Sums of squares for a spin-½ chain with XX, XZ, ZX and ZZ terms

Each site n ∈ ℤ has a spin ½, with Pauli matrices Xₙ, Yₙ, Zₙ, and

H = Σₙ [XₙXₙ₊₁ − 0.5 (XₙZₙ₊₁ + ZₙXₙ₊₁) − 0.75 ZₙZₙ₊₁].

Bound the ground-state energy per site, e, by writing H as a constant plus squares.

Bounds are rounded outwards (lower ones down, upper ones up), but values after ≈ are rounded to the nearest. Gaps come from the printed numbers.

Term by term, e ≥ −2.75. Anticommuting terms do better, with a term shared among its translates where that helps: (X₁X₂ − 0.25Z₁X₂ − 0.25Z₂X₃ − 0.75Z₂Z₃)² = 1.6875 and (−0.25X₁Z₂ − 0.25X₂Z₃)² = 0.125, so e ≥ −√1.6875 − √0.125 ≥ −1.653.

A square A†A has a nonnegative mean, and a Pauli string's lies in [−1, 1]. Write ≃ for equality once summed over translates.
A = 6Y₂ − 4iX₁Z₂ + 2iZ₁Z₂ − 2iX₂X₃ − 3iX₂Z₃ has A†A = 69 + 48X₁X₂ − 24Z₁X₂ − 24Z₂X₃ − 36Z₂Z₃ ≃ 69 + 48X₁X₂ − 48Z₁X₂ − 36Z₁Z₂.
B = 6Y₂ − 2iX₁X₂ − 3iZ₁X₂ − 4iZ₂X₃ + 2iZ₂Z₃ has B†B = 69 − 24X₁Z₂ − 36Z₁Z₂ + 48X₂X₃ − 24X₂Z₃ ≃ 69 + 48X₁X₂ − 48X₁Z₂ − 36Z₁Z₂.
The summand of H is then ≃ (1/96) A†A + (1/96) B†B − 23/16, so e ≥ −23/16 ≈ −1.4375.

Matrix-product states of bond dimension χ give e ≤ −1.304 (χ = 2) and −1.312 (χ = 4 to 32). From its unrounded means, the best has ⟨A†A⟩ = 5.99 and ⟨B†B⟩ = 5.99. With their weights these contribute 0.062 + 0.062 = 0.124, which up to rounding is its excess over −23/16. The best product state found has −1.133, which puts the correlation energy at about 0.179. Gaps to −1.312 below are fractions of that.

A semidefinite program finds the best squares built from all strings, of limited length, in a window of sites, with leftover terms of H bounded by their size:

most factors | most sites spanned | window | strings | e ≥ | gap | time
1 | 1 | 4 | 13 | −2.016 | 393% | 0.02 s
1 | 1 | 12 | 37 | −2.016 | 393% | 0.03 s
2 | 2 | 4 | 40 | −1.437 | 70% | 0.02 s
2 | 2 | 10 | 112 | −1.359 | 26% | 0.2 s
2 | 3 | 6 | 100 | −1.364 | 29% | 0.1 s
3 | 3 | 4 | 112 | −1.437 | 70% | 0.09 s
3 | 3 | 6 | 208 | −1.360 | 27% | 0.7 s
2 | 3 | 10 | 184 | −1.341 | 16% | 1 s
3 | 3 | 8 | 304 | −1.335 | 13% | 4 s
3 | 4 | 6 | 397 | −1.360 | 27% | 3 s

So −1.335 ≤ e ≤ −1.312. The lower bound comes from the row (3, 3, 8), by a separate certificate that is not printed. The row (2, 2, 10) falls from −1.359 to −1.379 when the squares may not use Yₙ anywhere, −1.378 without XₙZₙ₊₁, −1.378 without ZₙXₙ₊₁, −1.370 without Xₙ, −1.370 without Zₙ, −1.362 without XₙXₙ₊₁, −1.361 without ZₙYₙ₊₁ and −1.361 without YₙZₙ₊₁. Other strings, which it uses no more than these, were not tested.

uncertified mean | best row's optimum | trial state
XₙXₙ₊₁ | −0.702 | −0.741
XₙZₙ₊₁ | 0.320 | 0.311
ZₙXₙ₊₁ | 0.320 | 0.311
ZₙZₙ₊₁ | 0.417 | 0.347